The Neumann gap of a polyomino of 25 squares

· · · · A B C · ·
· · · D E F G H ·
· · · · · · I · ·
· · · J · K L M ·
N O P Q R S · T U
· V · W · X · · ·
· · · Y · · · · ·

With ∂ψ/∂n = 0 on the boundary of these 25 unit squares, the continuum −∇² has λ₁ = 0. Bound λ₂. How good are the upper bounds from its area and moments?

Bounds are rounded outwards (lower ones down, upper ones up). Widths and ratios come from the printed bounds.

Let m be the mean of ψ on a square. Over adjacent pairs, Σ(m − m′)² ≤ ∫|∇ψ|², and the variance within the squares is at most ∫|∇ψ|²/π². Adding the variances between and within them gives 1/λ₂ ≤ 1/a + 1/π², where a is the gap of the squares' graph Laplacian.

Dropping AE and BF leaves a tree. Join every pair of squares by its path. By Cauchy–Schwarz, 25/a is at most the largest total length of the paths through one link.

link | smaller side | sizes | each side's summed distances to it | total length
KL | JKNOPQRSVWXY | 12, 13 | 42, 36 | 12×13 + 13×42 + 12×36 = 1134
KS | JNOPQRSVWXY | 11, 14 | 31, 49 | 11×14 + 14×31 + 11×49 = 1127
RS | JNOPQRVWY | 9, 16 | 21, 64 | 9×16 + 16×21 + 9×64 = 1056
IL | ABCDEFGHI | 9, 16 | 21, 60 | 9×16 + 16×21 + 9×60 = 1020
QR | JNOPQVWY | 8, 17 | 13, 80 | 8×17 + 17×13 + 8×80 = 997
GI | ABCDEFGH | 8, 17 | 13, 76 | 8×17 + 17×13 + 8×76 = 965
PQ | NOPV | 4, 21 | 5, 101 | 4×21 + 21×5 + 4×101 = 593
OP | NOV | 3, 22 | 2, 122 | 3×22 + 22×2 + 3×122 = 476
CG | ABC | 3, 22 | 3, 100 | 3×22 + 22×3 + 3×100 = 432
FG | DEF | 3, 22 | 3, 100 | 3×22 + 22×3 + 3×100 = 432
LM | MTU | 3, 22 | 3, 84 | 3×22 + 22×3 + 3×84 = 384
BC | AB | 2, 23 | 1, 122 | 2×23 + 23×1 + 2×122 = 313
EF | DE | 2, 23 | 1, 122 | 2×23 + 23×1 + 2×122 = 313
QW | WY | 2, 23 | 1, 107 | 2×23 + 23×1 + 2×107 = 283
MT | TU | 2, 23 | 1, 106 | 2×23 + 23×1 + 2×106 = 281
AB | A | 1, 24 | 0, 145 | 24 + 145 = 169
DE | D | 1, 24 | 0, 145 | 24 + 145 = 169
NO | N | 1, 24 | 0, 145 | 24 + 145 = 169
OV | V | 1, 24 | 0, 145 | 24 + 145 = 169
WY | Y | 1, 24 | 0, 130 | 24 + 130 = 154
TU | U | 1, 24 | 0, 129 | 24 + 129 = 153
JQ | J | 1, 24 | 0, 109 | 24 + 109 = 133
GH | H | 1, 24 | 0, 105 | 24 + 105 = 129
SX | X | 1, 24 | 0, 93 | 24 + 93 = 117

So a ≥ 25/1134 and λ₂ ≥ 0.0219. The full Laplacian has the diagonal (2, 3, 2, 1, 3, 3, 4, 1, 2, 1, 2, 3, 2, 1, 3, 2, 4, 2, 3, 2, 1, 1, 2, 1, 1). With 0.0329 taken off it, the pivots are 1.97, 2.46, 1.56, 0.967, 1.29, 1.22, 1.73, 0.391, 0.541, 0.967, 1.97, 0.609, 0.324, 0.967, 1.93, 1.45, 2.24, 1.52, −0.774, 7.45, 0.833, 0.187, 1.10, 0.494, 0.0015. Only S's is negative, so a > 0.0329 and λ₂ ≥ 0.0327. From above, try a bilinear ψ with these corner values:

  ·   ·   ·   · −19 −18 −17 −17   ·   ·
  ·   ·   · −20 −19 −18 −17 −16 −15   ·
  ·   ·   · −20 −19 −18 −14 −13 −15   ·
  ·   ·   ·  16  16   0  −5  −7  −7   ·
 24  23  21  17  14   5   0  −6  −7  −7
 24  23  22  18  14   7   5  −7  −7  −7
  ·  23  23  17  17   6   6   ·   ·   ·
  ·   ·   ·  18  18   ·   ·   ·   ·   ·

Summed from A to Y, ∫|∇ψ|² = (6 + 6 + 4 + 6 + 6 + 60 + 60 + 24 + 348 + 24 + 300 + 166 + 4 + 6 + 16 + 102 + 76 + 394 + 156 + 4 + 0 + 4 + 46 + 10 + 6)/6 = 917/3, ∫ψ² = (12324 + 11028 + 10102 + 13692 + 12324 + 10128 + 8130 + 7842 + 3594 + 8940 + 150 + 808 + 1642 + 19884 + 17830 + 13740 + 8968 + 3796 + 726 + 1642 + 1764 + 18634 + 9820 + 1300 + 11028)/36 = 52459/9 and ∫ψ = 7/4. Without its mean, ψ gives λ₂ ≤ 0.0525. On triangles of diameter h, Crouzeix–Raviart elements with Liu's correction, and conforming linear ones, give these lower and upper bounds:

h | edges | lower | upper | width/upper | time
1 | 174 | 0.0381 | 0.0529 | 28% | 20 ms
1/2 | 648 | 0.0416 | 0.0477 | 13% | 40 ms
1/4 | 2496 | 0.0432 | 0.0457 | 5.5% | 70 ms
1/8 | 9792 | 0.04394 | 0.04490 | 2.1% | 0.6 s (also bounding λ₃ to λ₆)

From the picture's lower left corner, the centroid is (243/50, 181/50), the variances of x and y are 31753/7500 and 23617/7500, and their covariance is 773/625. So 3x + 2y, less its mean, gives λ₂ ≤ 0.199, which is 4.4 times the table's 0.04490. The disc of equal area (Szegő–Weinberger) gives 1.8412²π/25 ≤ 0.427, or 9.5 times.